He⁺ at 10 bohr from a hard wall, in an electric field of 0.02, m = 2: a lower bound from the local energy, built term by term

An electron moves at distance r from a nucleus of charge 2 fixed at the origin. An electric field of 0.02 is parallel to z. A hard wall confines it to z ≥ −10. E is the lowest level with angular momentum 2 about the z axis. In atomic units
  H = −∇²/2 + V, with V = z/50 − 2/r.
A large variational calculation gives E ≈ −0.241632 (computed). The task is to prove a lower bound without a basis set.

The configurations are |z| ≤ r with z ≥ −10. The lowest state is unique and has no nodes beyond those that its symmetry forces, so it is χ times a function of r and z, where χ = (x + iy)². As ∇²χ = 0, ∇²(χf) = χΔf, where Δf = ∇²f + 2∇χ·∇f/χ. Then
  |∇r|² = 1, |∇z|² = 1, ∇r·∇z = z/r, Δr = 6/r, Δz = 0.

The local energy of φ = χ exp(−S) is
  W = Hφ/φ = V + ΔS/2 − |∇S|²/2.
For any state ψ of this form, integration by parts gives ⟨ψ|H − W|ψ⟩ = ∫|∇ψ − ψ∇φ/φ|²/2 ≥ 0, so E ≥ inf W (Barta's inequality). Here S must be finite inside the region. It may have cusps, but no kink across a surface, which would add a delta function to W. W is concave in the coefficients of S, so optimizing them is a convex problem with one constraint for each configuration, and only a few constraints are active. Adding a multiple of f to S changes W at the rate Δf/2 − ∇S·∇f. It can raise the best bound by at most its coefficient times the sum of these rates, weighted by the active constraints' Lagrange multipliers. Limits are for ε → 0⁺. Where W diverges, the constraint is that its leading coefficient is not negative, and the rates are those of that coefficient. The rates use the printed coefficients. Multipliers and optimized values are only computed. The multipliers add up to 1, apart from those where W diverges, and negligible ones are left out. “Proved” means that W ≥ the bound, with its denominators cleared, was verified rigorously for all configurations by Bernstein subdivision. Proved bounds are rounded down, and the gaps and their percentages come from the bounds and E as printed.

Start with S = αr + βz + γ ln(10 + z), for which
  W = (3α − 2)/r − α²/2 + z/50 − γ/(2(10 + z)²) − (β + γ/(10 + z))²/2 − αz(β + γ/(10 + z))/r.
With γ = −0.4, β = 0.22 and α = 0.67, E ≥ −0.347 is proved, which leaves a gap of 0.11 to the computed E.
At the optimum, the active constraints are:
  (1) r = 1/ε + 7, z = −7 (far away, at 90° to +z): W → −α²/2 − β²/2 − βγ/3 − γ²/18 − γ/18 − 7/50, multiplier 0.67
  (2) r = 8.9, z = −8.9 (along −z): multiplier 0.2
  (3) r = 0.6, z = 0.6 (along +z): multiplier 0.13
Constraint (1) lies on r = 1/ε − z, where
  W → −α²/2 + z/50 − γ/(2(10 + z)²) − (β + γ/(10 + z))²/2.

Each new term comes from a scan of simple ones, with constants sized from the variational wave function. Every candidate in turn is added, with all the coefficients roughly optimized, and one is picked by how much of the gap it closes, with a penalty for a long Δf. The other candidates shown are sampled afterwards, favouring those that gain, but leaving out any that beat it or nearly tie. Pairs of the candidates shown are tried too, though some may be skipped. A pair is kept only if it looks clearly better than those tried that include the term picked and have no tiny coefficient. The search also tries dropping a term that it added earlier, or changing any constant in it. These tries are reported only when they are adopted.

Round 1. About 55 candidates are tried for a term δf, including these:
  f = ln(10 + r − z), Δf = 6/(r(10 + r − z)) − 2/(10 + r − z)² + 2z/(r(10 + r − z)²).
  f = 1/(10 + r + z), Δf = −6/(r(10 + r + z)²) + 4/(10 + r + z)³ + 4z/(r(10 + r + z)³).
  f = 1/(30 + r − z), Δf = −6/(r(30 + r − z)²) + 4/(30 + r − z)³ − 4z/(r(30 + r − z)³).
  f = 1/(5 + r + z), Δf = −6/(r(5 + r + z)²) + 4/(5 + r + z)³ + 4z/(r(5 + r + z)³).
With all the coefficients optimized again:
  f | rates at (1), (2), (3) | weighted sum | best δ | bound
  ln(10 + r − z) | 0, −0.049, 0.5 | 0.055 | 4.1 | −0.254
  1/(10 + r + z) | 0, −0.0034, −0.023 | −0.0037 | −6.1 | −0.330
  1/(30 + r − z) | 0, 0.00060, −0.0056 | −0.00061 | −370 | −0.252
  1/(5 + r + z) | 0, −0.013, −0.069 | −0.012 | −2.2 | −0.332
Keep 1/(30 + r − z), so that S = αr + βz + γ ln(10 + z) + δ/(30 + r − z).
With δ = −370, γ = −0.44, β = 0.524 and α = 0.34, E ≥ −0.2527 is proved, which leaves a gap of 0.011.
At the optimum, the active constraints are:
  (1) r = 4.4, z = 0.1 (at 89° to +z): multiplier 0.58
  (2) r = 7.7, z = −7.7 (along −z): multiplier 0.29
  (3) r = 13.5, z = −6.4 (at 118° to +z): multiplier 0.13
Constraint (2) lies on r = −z, where
  W = (2 − 3α)/z + z/50 − γ/(2(10 + z)²) + 3δ/(4z(15 − z)²) + δ/(2(15 − z)³) − (α − β − γ/(10 + z) − 0.5δ/(15 − z)²)²/2.

Round 2. About 55 candidates are tried for a term ηf, including these:
  f = ln(200 + r²), Δf = 14/(200 + r²) − 4r²/(200 + r²)².
  f = z²/(20 + r)², Δf = 2/(20 + r)² − 20z²/(r(20 + r)³) + 6z²/(20 + r)⁴.
  f = ln(1 + r + z), Δf = 6/(r(1 + r + z)) − 2/(1 + r + z)² − 2z/(r(1 + r + z)²).
  f = z³/(20 + r)², Δf = 6z/(20 + r)² − 24z³/(r(20 + r)³) + 6z³/(20 + r)⁴.
  f = z²/(200 + r²), Δf = 2/(200 + r²) − 22z²/(200 + r²)² + 8r²z²/(200 + r²)³.
  f = 1/(3 + r − z), Δf = −6/(r(3 + r − z)²) + 4/(3 + r − z)³ − 4z/(r(3 + r − z)³).
With all the coefficients optimized again:
  f | rates at (1), (2), (3) | weighted sum | best η | bound
  ln(200 + r²) | 0.0047, 0.0035, −0.010 | 0.0024 | 1.6 | −0.2496
  z²/(20 + r)² | 0.0016, −0.0073, 0.0012 | −0.0010 | −2.2 | −0.2515
  ln(1 + r + z) | −0.062, 0.39, −0.029 | 0.073 | 0.011 | −0.2521
  z³/(20 + r)² | 0.00049, 0.070, −0.019 | 0.018 | 0.41 | −0.2479
  z²/(200 + r²) | 0.0044, −0.022, 0.0036 | −0.0034 | −0.94 | −0.2512
  1/(3 + r − z) | 0.0012, 0.0017, 0.00048 | 0.0013 | 0.60 | −0.2518
Keep z³/(20 + r)², so that S = αr + βz + γ ln(10 + z) + δ/(30 + r − z) + ηz³/(20 + r)².
With η = 0.4, δ = −320, γ = −0.88, β = 0.523 and α = 0.376, E ≥ −0.2481 is proved, which leaves a gap of 0.0065.
At the optimum, the active constraints are:
  (1) r = 4.2, z = −0.6 (at 98° to +z): multiplier 0.6
  (2) r = 9.8, z = −5.8 (at 126° to +z): multiplier 0.29
  (3) r = 8, z = −8 (along −z): multiplier 0.08
  (4) r = 7, z = 7 (along +z): multiplier 0.03
Constraint (4) lies on r = z, where
  W = (900α − δ − 600)/(300z) + z/50 − γ/(2(10 + z)²) + 3ηz/(20 + z)² − 12ηz²/(20 + z)³ + 3ηz³/(20 + z)⁴ − (α + β + γ/(10 + z) + 3ηz²/(20 + z)² − 2ηz³/(20 + z)³)²/2.

Round 3. About 50 candidates are tried for a term ζf, including these:
  f = ln(20 + z), Δf = −1/(20 + z)².
  f = z/(20 + r²), Δf = 8r²z/(20 + r²)³ − 18z/(20 + r²)².
  f = 1/(10 + r − z), Δf = −6/(r(10 + r − z)²) + 4/(10 + r − z)³ − 4z/(r(10 + r − z)³).
  f = ln(5 + r), Δf = 6/(r(5 + r)) − 1/(5 + r)².
  f = z²/(200 + r²).
  f = z/(50 + r²), Δf = 8r²z/(50 + r²)³ − 18z/(50 + r²)².
  f = ln(5 + z²), Δf = 2/(5 + z²) − 4z²/(5 + z²)².
With all the coefficients optimized again:
  f | rates at (1), (2), (3), (4) | weighted sum | best ζ | bound
  ln(20 + z) | −0.0052, 0.0054, 0.040, −0.035 | 0.00060 | 0.85 | −0.2476
  z/(20 + r²) | −0.0012, −0.000083, 0.0035, −0.0035 | −0.00057 | −0.67 | −0.2477
  1/(10 + r − z) | −0.000081, 0.00053, 0.0012, −0.0043 | 0.000072 | 4.7 | −0.2478
  ln(5 + r) | 0.0047, −0.0096, −0.014, −0.044 | −0.0024 | −0.81 | −0.2467
  z²/(200 + r²) | 0.0050, −0.0016, −0.029, −0.045 | −0.0011 | −0.22 | −0.2478
  z/(50 + r²) | −0.00074, 0.00029, 0.0036, −0.0051 | −0.00022 | −1.4 | −0.2477
  ln(5 + z²) | 0.18, −0.053, −0.13, −0.25 | 0.075 | 0.0084 | −0.2475
Keep ln(5 + r), so that S = αr + βz + γ ln(10 + z) + δ/(30 + r − z) + ηz³/(20 + r)² + ζ ln(5 + r).
With ζ = −0.8, η = 0.34, δ = −400, γ = −0.96, β = 0.598 and α = 0.399, E ≥ −0.2469 is proved, which leaves a gap of 0.0053.

So far, S = 0.399r + 0.598z − 0.96 ln(10 + z) − 400/(30 + r − z) + 0.34z³/(20 + r)² − 0.8 ln(5 + r)
gives E ≥ −0.2469. The gap is 5.0% of the first one. Optimized, all the terms give −0.2467, and leaving out one that was added earlier would give:
  without 1/(30 + r − z): −0.275
  without z³/(20 + r)²: −0.2520

The search went further. Those steps are left out, as each gained little or was not proved, but they did lead to a better bound. The best one proved is E ≥ −0.2457, which leaves a gap of 0.0041, and comes from
  S = 0.3994r + 0.5953z − 0.983 ln(10 + z) − 390/(30 + r − z) + 0.3z³/(20 + r)² − 0.8 ln(5 + r) + 0.02 ln(10 + z²) + 0.02 ln(10 + r² − z²).